Quantum energy of scalar vibrations on the triangular lattice with second neighbours at T = 1/10

The infinite triangular lattice with second neighbours has a site at each integer (r₁,r₂). Sites that differ by (1,0), (0,1) or (1,−1) share a bond of type 1, and those that differ by (1,1), (2,−1) or (1,−2) share a bond of type 2. Each site has one displacement u, with mass 1. Bonds have energy ½κ(u − u′)², with κ = 2 on type 1 and 1 on type 2. With ħ and Boltzmann's constant 1, bound W, the excess of the quantum over the classical mean energy per mode.

Bounds are rounded outwards (lower ones down, upper ones up), and the gaps between them come from the printed numbers.

W is the mean of g = T(y coth y − 1), y = 5√x, over the eigenvalues x = ω² of D, the matrix of force constants. As a sum of 2Tx/(x + ν²) over Matsubara frequencies ν, g(x) has derivatives of alternating sign. The largest absolute row sum of D is 36, so x ≤ 36.

Summing the squares in a row of Dᵏ gives the diagonal of D²ᵏ.
D²: 18² + 6×2² + 6×1² = 354; D⁴: 354² + 6×56² + 6×26² + 6×12² + 12×4² + 6×2² + 6×1² = 149274; D⁶: 7200² + 6×1332² + 6×615² + 6×516² + 12×126² + 6×46² + 12×30² + 6×24² + 6×12² + 12×6² + 12×3² + 6×1² = 66571104.

For k = 0, 1, …, the moments mₖ = ⟨xᵏ⟩ begin 1, 18, 354, 7200, 149274, 3136188, 66571104, 1425182112. The means of (36 − x)xᵏ begin 18, 294, 5544, 109926, 2237676, 46331664.

A Gauss, Radau or Lobatto rule replaces the spectrum by a few weighted nodes with the same moments up to order K, fixing none, one or both ends of x's range as nodes. The others are the roots of a polynomial that is orthogonal under the weight which vanishes at those ends. The rule integrates a Hermite interpolant of g, whose remainder has one sign, so rules with a node at 0 give lower bounds and the others upper bounds.
K = 1: Lobatto gives (1/2) g(0) + (1/2) g(36), so W ≥ 1.450.
   Gauss gives g(18), so W ≤ 2.022.
K = 2: Radau gives (5/59) g(0) + (54/59) g(59/3), so W ≥ 1.937.
   Radau gives (54/59) g(49/3) + (5/59) g(36) ≈ 1.758 + 0.246, so W ≤ 2.004.
K = 3: Lobatto gives (53/792) g(0) + 0.9095 g(132/7) + (17/720) g(36) ≈ 0 + 1.884 + 0.068, so W ≥ 1.952.
   Gauss, from the roots of 5x² − 138x + 714, gives 0.19575 g((69 − √1191)/5) + 0.80425 g((69 + √1191)/5) ≈ 0.2375 + 1.7492, so W ≤ 1.987.
K = 4: Radau, from the roots of 119x² − 3837x + 27861, gives (307/9287) g(0) + 0.2461 g(11.04) + 0.72087 g(21.200) ≈ 0 + 0.384 + 1.587, so W ≥ 1.971.
   Radau, from the roots of 371x² − 9687x + 43953, gives 0.16275 g(5.8464) + 0.83202 g(20.264) + 0.005232 g(36) ≈ 0.1805 + 1.7895 + 0.0152, so W ≤ 1.986.
K = 5: Lobatto, from the roots of 43953x² − 1345750x + 8943063, gives 0.02795 g(0) + 0.2077 g(9.751) + 0.76268 g(20.867) + 0.001657 g(36) ≈ 0 + 0.3035 + 1.6657 + 0.0048, so W ≥ 1.9740.
   Gauss, from the roots of 921x³ − 36988x² + 416877x − 1041234, gives 0.08954 g(3.478) + 0.30840 g(14.972) + 0.602062 g(21.7108) ≈ 0.07454 + 0.56582 + 1.34244, so W ≤ 1.9828.
K = 6: Radau, from the roots of 173539x³ − 7888489x² + 108183174x − 411365749, gives 0.01729 g(0) + 0.11496 g(6.2835) + 0.37816 g(17.060) + 0.489585 g(22.1129) ≈ 0 + 0.13259 + 0.74316 + 1.10216, so W ≥ 1.9779.
   Radau, from the roots of 1500011x³ − 57376235x² + 604144626x − 1356382355, gives 0.07847 g(3.067) + 0.25916 g(13.769) + 0.66193 g(21.415) + 0.0004441 g(36) ≈ 0.0609 + 0.4549 + 1.4654 + 0.0013, so W ≤ 1.9825.

Gaps are relative to the last row's midpoint, W ≈ 1.98, and some odd K are skipped.
K | W ≥ | W ≤ | gap/W
6 | 1.9779 | 1.9825 | 0.23%
7 | 1.9784 | 1.9818 | 0.17%
8 | 1.9797 | 1.9816 | 0.096%
10 | 1.98037 | 1.98128 | 0.046%
12 | 1.98065 | 1.98113 | 0.024%
14 | 1.98079 | 1.98106 | 0.014%
16 | 1.98086 | 1.98101 | 0.0076%
18 | 1.980900 | 1.980985 | 0.0043%
20 | 1.980921 | 1.980970 | 0.0025%
These rules and 20 exact moments took 0.2 s. The Wigner–Kirkwood series begins 15 − 1475/3 + 500000/21 − 25915625/21 ≈ −1.211×10⁶, with growing terms. Over a range of T, K = 8 gives:
T | W ≥ | W ≤
2/5 | 1.683947 | 1.684027
1/5 | 1.88078 | 1.88168
1/10 | 1.9797 | 1.9816
1/20 | 2.0292 | 2.0316
1/40 | 2.0539 | 2.0566

The derivatives of √x and ln x alternate too, so the K = 20 rules put the zero-point energy per mode at 2.08072 ≤ ⟨ω⟩/2 ≤ 2.08096. For the classical free energy T⟨ln(ω/T)⟩ they give only the upper bound 0.3696, since the lower rule has a node at ω = 0.